Diffusion coefficient of a generalized exclusion process with up to 2 particles a site

Each site of an infinite chain holds 0 to 2 particles. Strings of adjacent sites change at these rates:
10 ⇌ 01: 1 both ways
11 ⇌ 02: 1 both ways
20 ⇌ 11: 1 both ways
21 ⇌ 12: 3 both ways
In equilibrium the sites are independent, and 0, 1, 2 have probabilities 9/13, 3/13, 1/13. Particles are conserved, so there is no gap: if nothing else is conserved, hydrodynamics predicts that a wave of small wave number k relaxes at the rate Dk². Bound the Green–Kubo coefficient D.

Bounds are rounded outwards (lower ones down, upper ones up). Percentages come from the printed bounds, and the one after “at least” is rounded down.

The density is 5/13, and the particle number's variance per site is χ = 66/169. By the Varadhan–Spohn formula, Dχ is the infimum of ΣPc(d + δG)². The sum is over the forward moves, of probability P, rate c and particle displacement d, and δG is the change in any weighted count G of local patterns. G = 0 gives Dχ ≤ (27/169) + (9/169) + (9/169) + (3/169)(3) = 54/169, so D ≤ 9/11.

Upper bounds. Let N count a pattern, with * for any site. Scaling one count optimally removes b²/A, where b = ΣPc·d·δG and A = ΣPc·δG². For G = N(12) − N(21), the flux Pc, in units of 1/28561, splits by (d, δG) as (1, −1): 864, (1, 0): 6048, (1, 1): 1458, (1, 2): 756. The distinct gains from a pattern of up to 3 sites that contains no 0, alone or less its mirror image:
G | b | A | D ≤
N(12) | 81/2197 | 153/2197 | 0.7683
N(112) | 243/28561 | 0.02528 | 0.8109
N(122) | 81/28561 | 0.007102 | 0.8153
N(12) − N(21) | 162/2197 | 0.1872 | 0.7439
N(112) − N(211) | 486/28561 | 0.04836 | 0.8029
N(122) − N(221) | 162/28561 | 0.01100 | 0.8107
Together, N(12) − N(21) and N(1*2) − N(2*1) have A = [[5346,−972], [−972,4320]]/28561 and b = (162/2197, 0). The weights −A⁻¹b = (−260/633, −39/422) remove b·A⁻¹b, and give D ≤ 0.7407.

Lower bounds. Take other reversible rates a, of either sign, on the same moves, such that forward minus backward rates in a window equal h(window less its last site) − h(window less its first). Then ΣPa·δG = 0 for every G, and Cauchy–Schwarz gives Dχ ≥ (ΣPad)²/Σ(Pa²/c).
With each rule padded to 2 sites, take a = 3 for 10→01, 4 for 11→02, 4 for 20→11, 1 for 21→12. Then h = 3[1] + 4[2], where brackets test a pattern. So Dχ ≥ (12/13)²/(532/169), and D ≥ 0.6930.
With each rule padded to 4 sites, take a = 8 for 0100→0010, 8 for 0101→0011, 6 for 0102→0012, 8 for 1100→1010, 8 for 1101→1011, 6 for 1102→1012, 6 for 2100→2010, 6 for 2101→2011, 4 for 2102→2012, 9 for 0110→0020, 12 for 0111→0021, 14 for 0112→0022, 7 for 1110→1020, 10 for 1111→1021, 12 for 1112→1022, 4 for 2110→2020, 7 for 2111→2021, 9 for 2112→2022, 9 for 0200→0110, 7 for 0201→0111, 4 for 0202→0112, 12 for 1200→1110, 10 for 1201→1111, 7 for 1202→1112, 14 for 2200→2110, 12 for 2201→2111, 9 for 2202→2112, 6 for 0210→0120, 14 for 0211→0121, 8 for 0212→0122, 14 for 1210→1120, 22 for 1211→1121, 16 for 1212→1122, 8 for 2210→2120, 16 for 2211→2121, 10 for 2212→2122. Then h = 8[*1*] − 2[*12] + 9[*2*] + 3[*21] + 5[*22] + 2[1*2] − 5[111] − 10[112] + 3[12*] + 5[121] − 5[122] + 2[2*1] + 5[2*2] − 2[21*] − 10[211] − 5[212] + 5[22*] − 5[221] − 10[222]. So Dχ ≥ (5250/2197)²/(567556/28561), and D ≥ 0.7358.

Optimizing over all patterns, or all such rates, within a window:
sites | independent choices of a | D ≥ | D ≤ | seconds
2 | 2 | 0.6933 | 0.7439 | <0.01
3 | 2 | 0.6933 | 0.7404 | 0.01
4 | 8 | 0.7360 | 0.73982 | 0.2
5 | 16 | 0.7368 | 0.73974 | 1
6 | 54 | 0.73921 | – | 0.5

So 0.73921 ≤ D ≤ 0.73974, a width of 0.072% of the upper bound. The uncorrelated estimate G = 0 is too high by at least 10%. With the same rates at other densities (a on 5 sites, G on 4):
density | bound from G = 0 | D ≥ | D ≤
29/757 | 0.9380 | 0.9351 | 0.9353
11/91 | 0.8645 | 0.8460 | 0.8465
1 | 1.000 | 0.8266 | 0.8424
21/13 | 1.546 | 1.420 | 1.441